A two-electron InSb quantum dot in a magnetic field

Two electrons move in a continuous plane with ħω₀ = 10 meV of parabolic confinement and a perpendicular field of 2 T. InSb is modelled by one band with m* = 0.014, dielectric constant 16.8 and |g*| = 51, taking 1 hartree = 27211.4 meV and μ_B = 0.057884 meV/T as exact. Is the ground state a singlet or a triplet?

Bounds on ε, on energies and on the fields at which levels change order are rounded outwards (lower ones down, upper ones up). Percentages come from the printed bounds.

In meV, ½ħω_c = 0.057884 × 2/0.014 = 8.26914, ħω = √(10² + 8.26914²) = 12.9761, and the effective hartree is 27211.4 × 0.014/16.8² = 1.34977. So the relative motion is p² + r²/4 + λ/r with λ = √(1.34977/12.9761) = 0.322521. If λ/r raises its lowest level of angular momentum m by ε, the energy is 12.9761(2 + m + ε) − 8.26914m, less 51 × 0.057884 × 2 = 5.9042 for the triplets of odd m. Only m ≥ 0 can win.

In the free state, Bazley gives ε ≥ min(λ/⟨r⟩, 2), and first order ε ≤ λ⟨r⟩/(2m + 1). The tangent 1/r ≥ 3/2a − r²/2a³ leaves an oscillator.
m | ⟨r⟩ | Bazley | a | tangent | first order
0 | √(π/2) | 0.257 | 1.5 | 0.3225 + 1(√0.8089 − 1), so 0.221 | 0.405
1 | (3/2)√(π/2) | 0.171 | 2 | 0.2419 + 2(√0.9194 − 1), so 0.159 | 0.203
2 | (15/8)√(π/2) | 0.137 | 2.5 | 0.1935 + 3(√0.9587 − 1), so 0.130 | 0.152

Now let f be that state times n powers of r. Rayleigh–Ritz gives upper bounds, and the inner projection λ/r ≥ λ|g⟩⟨g|r|g⟩⁻¹⟨g|, on the functions g = (free Hamiltonian − energy)f, gives lower ones.
m | at λ = 0 | simple bounds | n = 8
0 | 25.952 | [29.287, 31.208] | [30.77753, 30.77754]
1 | 24.755 | [26.973, 27.390] | [27.33450, 27.33451]
2 | 35.366 | [37.143, 37.339] | [37.31814, 37.31815]
The tangent at a = 2.8 puts m = 3 above 35.642 even with the Zeeman term, and rises by about 4.5 for each further m. So the ground state is the m = 1 triplet, with the m = 0 singlet 3.44302 to 3.44304 meV higher. The simple bounds already decide among the listed m.

The first five m have these energies at other fields, where a higher m may lie lower.
B (T) | ħω | λ | m = 0 | m = 1 | m = 2 | m = 3 | m = 4
0 | √(100 + 0²) = 10.00 | 0.3674 | [24.190, 24.191] | [32.259, 32.260] | [41.711, 41.712] | [51.431, 51.432] | [61.254, 61.255]
0.5 | √(100 + 2.067²) = 10.21 | 0.3636 | [24.661, 24.662] | [29.374, 29.375] | [38.441, 38.442] | [44.826, 44.827] | [54.267, 54.268]
1 | √(100 + 4.135²) = 10.82 | 0.3532 | [26.016, 26.017] | [27.728, 27.729] | [36.796, 36.797] | [40.238, 40.239] | [49.693, 49.694]
3 | √(100 + 12.40²) = 15.93 | 0.2911 | [37.253, 37.254] | [29.401, 29.402] | [41.088, 41.089] | [35.405, 35.406] | [47.566, 47.567]
4 | √(100 + 16.5383²) = 19.3265 | 0.2643 | [44.626, 44.627] | [32.790, 32.791] | [46.615, 46.616] | [37.202, 37.203] | [51.551, 51.552]
6 | √(100 + 24.81²) = 26.75 | 0.2246 | [60.591, 60.592] | [41.443, 41.444] | [60.182, 60.183] | [43.946, 43.947] | [63.307, 63.308]

These selected pairs of levels provably change order:
m | n | between (T) | width/upper end | time
0 and 1 | 2 | 1.306 and 1.332 | 2.0% | 0.31 s
0 and 1 | 3 | 1.3111 and 1.3133 | 0.17% | 0.29 s
0 and 1 | 4 | 1.31144 and 1.31165 | 0.016% | 0.26 s
0 and 1 | 6 | 1.31146 and 1.31147 | 0.00076% | 0.24 s